A sum of squares for a compass model on an infinite decorated chain of three sites per cell

Each site has a spin ½ with Pauli matrices X, Y, Z, and a string is a product of these. H is the sum of h over all shifts of the site numbers by multiples of 3. Enclose the ground-state energy per cell, e₀, for
  (a) h = −3Y₁Y₂ − 4X₁X₃ − 4Z₁Z₅ − X₂X₅
  (b) h = −2Y₁Y₂ + X₁X₃ − Z₁Z₅ + X₂X₅
  (c) h = −2X₁X₂ − 2Y₁Y₃ − Z₁Z₅ − 3Y₂Y₅

Bounds are rounded outwards (lower ones down, upper ones up). Unless stated otherwise, percentages come from the rounded numbers as printed.

(a) Giving each term its own lowest eigenvalue, e₀ ≥ −12. The aim is to write the energy as a constant plus squares A†A, whose means cannot be negative. H is unchanged by shifts. Average the ground state over them, and write ≃ between operators that then have equal means. In A†A, two strings with real coefficients leave a cross term only if they commute, and a relative factor i reverses that. Take
  A₁ = 8 − 3Y₁Y₂ − 6X₁X₃ − 5Z₁Z₅ − iX₂Y₄Z₅
    A₁†A₁ = 135 − 48Y₁Y₂ − 96X₁X₃ − 80Z₁Z₅ + 6Y₁Z₂Y₄Z₅
  A₂ = 6 − 6X₂X₅ − 3Y₄Y₅ + 3iY₁Z₂X₅ + 2iZ₁Y₄X₅ − 3iZ₁X₂Y₅
    A₂†A₂ = 103 − 72X₂X₅ − 36Y₄Y₅ − 36Y₁Y₂ − 48Z₁Z₅ − 18Y₁Z₂Y₄Z₅ ≃ 103 − 72X₂X₅ − 72Y₁Y₂ − 48Z₁Z₅ − 18Y₁Z₂Y₄Z₅
Let W = 3A₁†A₁ + A₂†A₂, and compare it with the energy term by term:
operator | coefficient in W | in 72h
Y₁Y₂ | 3·(−48) − 72 = −216 | −216
X₁X₃ | 3·(−96) = −288 | −288
Z₁Z₅ | 3·(−80) − 48 = −288 | −288
X₂X₅ | −72 | −72
Y₁Z₂Y₄Z₅ | 3·6 − 18 = 0 | 0
1 | 3·135 + 103 = 508 | 0
So 72h ≃ W − 508. As ⟨W⟩ ≥ 0, e₀ ≥ −127/18 ≥ −7.0556.

For an upper bound, start from the uniform mixture with X₁X₃ = X₂X₅ = 1, repeated every three sites. With c = cos θ and s = sin θ, U = exp(iθG/2) has U†PU = cP + i·sPG if P anticommutes with G. Apply U, with all its repeats, in turn for
  G = Y₁X₃Z₅, c₁ = 4/5, s₁ = 3/5
  G = Z₁Y₂X₃, c₂ = 12/13, s₂ = −5/13
Only products of the fixed strings have nonzero means in the starting state, so ⟨Y₁Y₂⟩ = −c₁s₂ = 4/13, ⟨X₁X₃⟩ = c₁c₂ = 48/65, ⟨Z₁Z₅⟩ = s₁c₂ = 36/65, ⟨X₂X₅⟩ = c₁²c₂² = 2304/4225. This gives ⟨h⟩ = −3·(4/13) − 4·(48/65) − 4·(36/65) − 2304/4225 ≤ −6.6376.

Hence −7.0556 ≤ e₀ ≤ −6.6376, a gap of 6.3% of the trial energy's depth below the spectrum's mean (at 0). A ring of 12 sites gives −6.786 (uncertified). Of the unrounded lower bound's slack in that ring, in shares rounded to add up, the squares in turn hold 50%, 50%.

(b) Term by term, e₀ ≥ −5. Average as before. Take
  A₁ = 10 + 12X₂X₅ − 6Y₄Y₅ − 5iY₁Z₂X₅ + 2iZ₁Y₄X₅ + 4iZ₁X₂Y₅
    A₁†A₁ = 325 + 240X₂X₅ − 120Y₄Y₅ − 120Y₁Y₂ − 120Z₁Z₅ + 60Y₁Z₂Y₄Z₅ ≃ 325 + 240X₂X₅ − 240Y₁Y₂ − 120Z₁Z₅ + 60Y₁Z₂Y₄Z₅
  A₂ = 4 − 6Y₁Y₂ + 4iZ₁Y₂X₃ + 2iX₁Y₂Z₅ + iX₂Y₄Z₅
    A₂†A₂ = 73 − 48Y₁Y₂ + 48X₁X₃ − 24Z₁Z₅ − 12Y₁Z₂Y₄Z₅
Let W = A₁†A₁ + 5A₂†A₂:
operator | in W | in 240h
Y₁Y₂ | −240 + 5·(−48) = −480 | −480
X₁X₃ | 5·48 = 240 | 240
Z₁Z₅ | −120 + 5·(−24) = −240 | −240
X₂X₅ | 240 | 240
Y₁Z₂Y₄Z₅ | 60 + 5·(−12) = 0 | 0
1 | 325 + 5·73 = 690 | 0
So 240h ≃ W − 690. Thus e₀ ≥ −23/8 = −2.875.

For an upper bound, take these blocks side by side (unnormalized, with Z = 1 on ↑), repeated every six sites:
  |↑↑⟩ + 2|↑↓⟩ + 2|↓↑⟩ + |↓↓⟩ on sites 1 and 2, with ⟨X₁⟩ = ⟨X₂⟩ = 4/5, ⟨Z₁⟩ = ⟨Z₂⟩ = 0, ⟨Y₁Y₂⟩ = 3/5
  |↑⟩ − |↓⟩ on site 3, with ⟨X₃⟩ = −1
  2|↑↑⟩ − |↑↓⟩ + |↓↑⟩ − 2|↓↓⟩ on sites 4 and 5, with ⟨X₄⟩ = 4/5, ⟨Z₄⟩ = ⟨Z₅⟩ = 0, ⟨X₅⟩ = −4/5, ⟨Y₄Y₅⟩ = 3/5
  |↑⟩ − |↓⟩ on site 6, with ⟨X₆⟩ = −1
A term's mean is the product of its parts' means in the blocks. The terms of h and of its shift by 3 give e₀ ≤ [−2·(3/5) + (4/5)·(−1) + (4/5)·(−4/5) − 2·(3/5) + (4/5)·(−1) + (−4/5)·(4/5)]/2 = −2.64.

Hence −2.875 ≤ e₀ ≤ −2.64, a gap of 8.9% of the trial energy's depth below the spectrum's mean (at 0). A ring of 12 sites gives −2.780. The squares hold 60%, 40%.

(c) Term by term, e₀ ≥ −8. Average as before. Take
  A₁ = 2 − 9X₁X₂ + 9iZ₁X₂Y₃ − 2iY₁X₂Z₅ + iY₂X₄Z₅
    A₁†A₁ = 171 − 36X₁X₂ − 162Y₁Y₃ − 36Z₁Z₅ + 18X₁Z₂X₄Z₅
  A₂ = 9 − 2Z₁Z₅ − 10Y₂Y₅ − 2X₄X₅ − 3iX₁Z₂Y₅
    A₂†A₂ = 198 − 36Z₁Z₅ − 180Y₂Y₅ − 36X₄X₅ − 60X₁X₂ − 12X₁Z₂X₄Z₅ ≃ 198 − 36Z₁Z₅ − 180Y₂Y₅ − 96X₁X₂ − 12X₁Z₂X₄Z₅
Let W = 2A₁†A₁ + 3A₂†A₂:
operator | in W | in 180h
X₁X₂ | 2·(−36) + 3·(−96) = −360 | −360
Y₁Y₃ | 2·(−162) = −324 | −360
Z₁Z₅ | 2·(−36) + 3·(−36) = −180 | −180
Y₂Y₅ | 3·(−180) = −540 | −540
X₁Z₂X₄Z₅ | 2·18 + 3·(−12) = 0 | 0
1 | 2·171 + 3·198 = 936 | 0
So 180h ≃ W − 936 − 36Y₁Y₃. As ⟨W⟩ ≥ 0 and no string's mean exceeds 1 in size, e₀ ≥ (−936 − 36)/180 = −27/5 = −5.4.

For an upper bound, take these blocks side by side, repeated every three sites:
  −3i|↑↑⟩ + 4|↑↓⟩ + 4|↓↑⟩ + 3i|↓↓⟩ on sites 1 and 2, with ⟨Y₁⟩ = ⟨Y₂⟩ = 24/25, ⟨Z₁⟩ = ⟨Z₂⟩ = 0, ⟨X₁X₂⟩ = 7/25
  |↑⟩ + i|↓⟩ on site 3, with ⟨Y₃⟩ = 1
This gives ⟨h⟩ = −2·(7/25) − 2·(24/25) − 3·(24/25)·(24/25) = −5.2448.

Hence −5.4 ≤ e₀ ≤ −5.2448, a gap of 3.0% of the trial energy's depth below the spectrum's mean (at 0). A ring of 12 sites gives −5.311. The squares hold 23%, 68%, and the leftover terms 9%.